3-state Potts model on the lattice of coupled ladders, with J₁, J₁′, J₂, J₃ and J₅

The infinite lattice of coupled ladders has sites (0,0), (3,0), repeated with periods (0,3) and (7,0), with metric R² = x² + y². Each site has one of 3 colours s, and H = Σ J δ(sᵢ, sⱼ), counting each pair once, with couplings labelled by symmetry class.

class | R² | example | pairs per site
1 | 9 | (0,0) to (0,3) | 1
1′ | 9 | (0,0) to (3,0) | 1/2
2 | 16 | (−4,0) to (0,0) | 1/2
3 | 18 | (0,0) to (3,3) | 1
5 | 36 | (0,0) to (0,6) | 1

Bound the ground-state energy per site, E₀, for (J₁, J₁′, J₂, J₃, J₅) = (−8, 4, −5, −5, 2), (10, 5, −8, 9, 2) and (4, 3, 2, 3, 1).

With spatial averages P = ⟨δ(sᵢ, sⱼ)⟩, the energy per site is E = J₁P₁ + (1/2)J₁′P₁′ + (1/2)J₂P₂ + J₃P₃ + J₅P₅. An inequality that holds in every state of a small cluster can be averaged over all the cluster's symmetry images. That makes it a linear constraint on these moments in any configuration, periodic or not. Below, a, b, c, … are the values on a cluster's sites, in order, and brackets give the classes of their pairs. Each step adds a constraint that the last optimum violates, and minimizes E again. The steps were picked from a wider search, with the final certificate known.

For (−8, 4, −5, −5, 2), E = −8P₁ + 2P₁′ − (5/2)P₂ − 5P₃ + 2P₅. Term by term, E ≥ −31/2 at the moments (P₁, P₁′, P₂, P₃, P₅) = (1, 0, 1, 1, 0).
On the straight row a (0,−3), b (0,0), c (0,3) [ab, bc in class 1; ac in 5], weights 1, −1, 1 give ⟨Σ N²⟩ = 3 − 4P₁ + 2P₅ ≥ 1, or L₁ = 1 − 2P₁ + P₅ ≥ 0. Here N is the total weight of the sites of one colour, and 3 integers with a given sum have the least Σ N² when as equal as possible. It was −1 at the last optimum; now linear programming gives E ≥ −27/2 at (1, 0, 1, 1, 1).
On the right triangle a (0,0), b (3,0), c (0,3) [ac in 1; ab in 1′; bc in 3], weights 1, 1, −1 give ⟨Σ N²⟩ = 3 − 2P₁ + 2P₁′ − 2P₃ ≥ 1, or L₂ = 1 − P₁ + P₁′ − P₃ ≥ 0. It was −1; now E ≥ −23/2 at (1, 1, 1, 1, 1).
The certificate is E + 23/2 = 2L₁ + 2L₂ + 2(1 − P₁) + (5/2)(1 − P₂) + 3(1 − P₃), in which no term is negative. From above, a search of periodic cells suggests colour 1 everywhere. Per cell 2 of 2, 1 of 1, 1 of 1, 2 of 2 and 2 of 2 pairs are alike, which matches the optimum, so E₀ = −23/2.
Relative to the ordering energy (a uniformly random configuration’s energy minus this one’s), −23/6 + 23/2 = 23/3, the gap went 52%, 26%, 0, and dropping one constraint reopens it to 26% (L₁) or 26% (L₂). For general couplings the multipliers are J₅ on L₁, J₁′/2 on L₂, (−2J₁ − J₁′ − 4J₅)/2 on (1 − P₁), −J₂/2 on (1 − P₂) and (−J₁′ − 2J₃)/2 on (1 − P₃). Varying J₃ alone, the proof holds for J₃ ≤ −2.

For (10, 5, −8, 9, 2), E = 10P₁ + (5/2)P₁′ − 4P₂ + 9P₃ + 2P₅. With L₁ and L₂, E ≥ −4 at (0, 0, 1, 0, 0).
On a (0,−3), b (0,0), c (3,0), d (0,3) [ab, bd in 1; bc in 1′; ac, cd in 3; ad in 5], unit weights give ⟨Σ N²⟩ = 4 + 4P₁ + 2P₁′ + 4P₃ + 2P₅ ≥ 4+1+1, or L₃ = −1 + 2P₁ + P₁′ + 2P₃ + P₅ ≥ 0. It was −1; now E ≥ −2 at (0, 0, 1, 0, 1).
On the square a (0,0), b (3,0), c (0,3), d (3,3) [ac, bd in 1; ab, cd in 1′; ad, bc in 3], unit weights give ⟨Σ N²⟩ = 4 + 4P₁ + 4P₁′ + 4P₃ ≥ 4+1+1, or L₄ = −1 + 2P₁ + 2P₁′ + 2P₃ ≥ 0. It was −1; now E ≥ −7/4 at (0, 1/2, 1, 0, 1/2).
The certificate is E + 7/4 = 2L₃ + (1/4)L₄ + (11/2)P₁ + 4(1 − P₂) + (9/2)P₃. Take colour 1 where 2x + y ≡ 0 mod 4; colour 2 for 2; otherwise colour 3 (8-site cell). Per cell 0 of 8, 2 of 4, 4 of 4, 0 of 8 and 4 of 8 pairs are alike, which matches the optimum, so E₀ = −7/4.
Relative to the ordering energy, 13/2 + 7/4 = 33/4, the gap went 27%, 3.0%, 0, and dropping one constraint reopens it to 12% (L₃) or 3.0% (L₄). As P₅ = 1/2 + L₃ − (1/2)L₄ − P₁ − P₃, any configuration within ε of E₀ has 1/2 − 2ε ≤ P₅ ≤ 1/2 + (1/2)ε.

For (4, 3, 2, 3, 1), E = 4P₁ + (3/2)P₁′ + P₂ + 3P₃ + P₅. With L₁ to L₄, E ≥ 5/4 at (0, 1/2, 0, 0, 1/2).
The certificate is E − 5/4 = L₃ + (1/4)L₄ + (3/2)P₁ + P₂ + (1/2)P₃. Take colour 1 where x + 7y ≡ 0, 17 mod 28; colour 2 for 3, 14; otherwise colour 3 (8-site cell). Per cell 0 of 8, 2 of 4, 0 of 4, 0 of 8 and 4 of 8 pairs are alike, which matches the optimum, so E₀ = 5/4.
Relative to the ordering energy, 7/2 − 5/4 = 9/4, dropping one constraint reopens the gap to 22% (L₃) or 11% (L₄). For general couplings the multipliers are J₅ on L₃, (J₁′ − 2J₅)/4 on L₄, (2J₁ − J₁′ − 2J₅)/2 on P₁, J₂/2 on P₂ and (2J₃ − J₁′ − 2J₅)/2 on P₃. Varying J₃ alone, the proof holds for J₃ ≥ 5/2. Below 5/2 the structure is beaten by colour 1 at (0,0), (3,3); colour 2 at (3,−3), (0,3); otherwise colour 3, with periods (7,0), (0,9) (6-site cell), with moments (0, 0, 0, 1/2, 0).

The searches whose results were kept took under 0.01 s, with candidate clusters and inequalities already listed.